Moment hierarchy for the spin-1/2 XYZ model on a modulated honeycomb lattice, J = (−1, 1, 0.6, 1), η = 0.5, Δ = −0.3

Spins 1/2 with Pauli matrices X, Y, Z sit on an infinite honeycomb lattice with a periodic pattern of couplings. Its 2D cell has eight sites (A1 to A4, B1 to B4), and B4(0,−1) is B4 shifted by (0,−1) cells. Each cell's twelve bonds form four symmetry classes:
class 1, J₁ = −1: A1–A2, A3–A4 (making dimers)
class 2, J₂ = 1: A1–B4(0,−1), A2–B1, A3–B3, A4–B2(0,1) (making dimers)
class 3, J₃ = 0.6: B1–B4, B2–B3 (making dimers)
class 4, J₄ = 1: A1–B2, A2–B3(−1,0), A3–B1, A4–B4(1,0) (making dimers)
H = Σ J (XᵢXⱼ + η YᵢYⱼ + Δ ZᵢZⱼ) counts each bond once, with η = 0.5 and Δ = −0.3. Bound the ground-state energy per site, e.

Bounds and proved ranges are rounded outwards (lower ends down, upper ends up). Gaps and percentages come from the printed numbers.

Let x₁, x₂, x₃, x₄ be the means of ⟨XX⟩ over each class, y₁, y₂, y₃, y₄ those of ⟨YY⟩ over each class and z₁, z₂, z₃, z₄ those of ⟨ZZ⟩ over each class. Then e = −0.25 x₁ + 0.5 x₂ + 0.15 x₃ + 0.5 x₄ − 0.125 y₁ + 0.25 y₂ + 0.075 y₃ + 0.25 y₄ + 0.075 z₁ − 0.15 z₂ − 0.045 z₃ − 0.15 z₄. One bond splits into blocks with ZZ = −1 and 1, with levels −1.8, 1.2, −0.2, 0.8 in class 1; −1.2, 1.8, −0.8, 0.2 in classes 2 and 4; −0.72, 1.08, −0.48, 0.12 in class 3. Term by term, e ≥ −(1/4) × 1.8 − 1.2 − (1/4) × 0.72 = −1.8300.

Any state bounds e from above. These repeat a unit along the given cell vectors, perhaps with commuting or disjoint gates on top, so that interval arithmetic can evaluate them on the infinite lattice.
optimized unit | repeated by | e ≤
eight unentangled spins | (1,0) (0,1) | −1.1 + 10⁻⁶
eight spins with 12 commuting gates exp(−iθSᶻSᶻ), one a bond, in local axes | (1,0) (0,1) | −1.1350
one 16-site cluster | (1,0) (0,2) | −1.1319
one 16-site cluster joined by four 4-site gates | (1,0) (0,2) | −1.1367

The matrix ⟨P†Q⟩ over any list of operators is positive semidefinite in every state. A ground state averaged over symmetries keeps its energy, so entries can be equated under translations and 4 point operations, and many vanish or coincide by spin symmetries and time reversal. Optimizing over the remaining entries, or moments, is a semidefinite program, whose dual certificate is verified in interval arithmetic. Lists are centred on A1 and B1, with 1 included, and reach is the sum of an operator's sites' distances from the centre, in bonds. For example, with A1, A2, B4(0,−1), B2 as sites 0 to 3, the matrix's real part includes
P \ Q | X₀ | X₁ | X₂ | iZ₀Y₂ | iZ₀Y₃
X₀ | 1 | x₁ | x₂ | y₂ | y₄
X₁ | x₁ | 1 | ⟨X₁X₂⟩ | 0 | 0
X₂ | x₂ | ⟨X₁X₂⟩ | 1 | −z₂ | 0
iZ₀Y₂ | y₂ | 0 | −z₂ | 1 | ⟨Y₂Y₃⟩
iZ₀Y₃ | y₄ | 0 | 0 | ⟨Y₂Y₃⟩ | 1

rung | operators added (how many at each centre) | moments | e ≥ | relative gap to −1.1367 | seconds
1 | X, Y, Z to reach 1 (12+12); H's own bond strings to reach 1 (9+9) | 30 | −1.4533 | 28% | <0.1
2 | X, Y, Z to reach 2 (30+30); H's own bond strings to reach 3 (27+27) | 402 | −1.2981 | 14% | 0.1
3 | other Pauli strings on bonds to reach 1 (18+18) | 402 | −1.2209 | 7.4% | 0.1
4 | products of spins two steps apart to reach 2 (81+81) | 1374 | −1.1758 | 3.4% | 0.9
5 | three-spin products to reach 2 (81+81) | 1374 | −1.1672 | 2.7% | 1
6 | H's own bond strings to reach 5 (63+63); other Pauli strings on bonds to reach 3 (54+54); three-spin products to reach 3 (243+243) | 3603 | −1.1405 | 0.33% | 14
Three-spin products live on connected triples.

Starting from rung 5's −1.1672, each group of operators is either dropped or extended by one shell, and the extensions' gains were used to choose rung 6:
operators | e ≥ if dropped | next reach (how many) | moments | e ≥ if extended
X, Y, Z | −1.1672 | 3 (57+57) | 2205 | −1.1582
H's own bond strings | −1.1704 | 5 (63+63) | 2739 | −1.1443
other Pauli strings on bonds | −1.1672 | 3 (54+54) | 2238 | −1.1572
products of spins two steps apart | −1.1791 | not run | – | –
three-spin products | −1.1758 | 3 (243+243) | 2238 | −1.1514
Dropping products of spins two steps apart costs most, 0.0119 or 39% of that rung's gap. Of the extensions that were run, that of H's own bond strings gains most, 0.0229 or 75% of that rung's gap. Adding other Pauli strings on bonds gained 0.0772 at first, but none of that is lost by dropping them now.

Rung 6 raises the −1.8300 found by hand to −1.1405, with a separate certificate that isn't printed. So −1.1405 ≤ e ≤ −1.1367, which is 0.0367 to 0.0405 below the unentangled state's −1.1. Diagonalizing 16 sites with periods (1,1) (1,−1) gives an uncertified −1.1373. Minimizing and maximizing a mean under rung 5 and e ≤ −1.1367 bounds it too.
symmetry-averaged mean | rung 6, uncertified | best trial state | proved range
x₁ | 0.970 | 0.984 | ≥ 0.414
x₂ | −0.944 | −0.962 | −0.990 to −0.468
x₃ | 0.933 | 0.984 | not run
x₄ | −0.944 | −0.962 | not run
y₁ | 0.233 | 0.208 | not run
y₂ | −0.124 | −0.088 | not run
y₃ | −0.153 | −0.127 | not run
y₄ | −0.122 | −0.088 | not run
z₁ | −0.218 | −0.201 | not run
z₂ | −0.102 | −0.081 | not run
z₃ | 0.135 | 0.124 | not run
z₄ | −0.100 | −0.081 | −0.448 to 0.161
XX on A1–B1 (2 steps) | −0.930 | not run | −0.980 to −0.240
XX on A1–B3 (2 steps) | −0.909 | not run | −0.978 to 0.603
XX on A1–A3 (3 steps) | 0.910 | not run | −0.247 to 0.987
XX on A1–B2(−1,0) (3 steps) | −0.919 | not run | not run
XX on A1–A4 (4 steps) | 0.913 | not run | not run

At other values of Δ, rung 5 and a state with commuting gates, its repeating unit and angles chosen afresh for each row, give these bounds, beside some of the rung's uncertified means:
Δ | e ≥ | e ≤ | relative gap | z₁ | z₂ | z₃ | z₄ | XX on A1–B1
−0.9 | −1.3606 | −1.2109 | 12% | −0.63 | 0.45 | 0.48 | 0.46 | −0.42
−0.7 | −1.2399 | −1.1682 | 6.1% | −0.54 | 0.30 | 0.39 | 0.31 | −0.57
−0.5 | −1.1700 | −1.1423 | 2.4% | −0.40 | 0.04 | 0.15 | 0.05 | −0.74
−0.1 | −1.2019 | −1.1469 | 4.8% | −0.25 | −0.29 | −0.14 | −0.28 | −0.51
0.1 | −1.2626 | −1.1771 | 7.3% | −0.18 | −0.38 | −0.17 | −0.37 | −0.41
0.5 | −1.4435 | −1.2824 | 13% | 0.07 | −0.52 | −0.20 | −0.51 | −0.30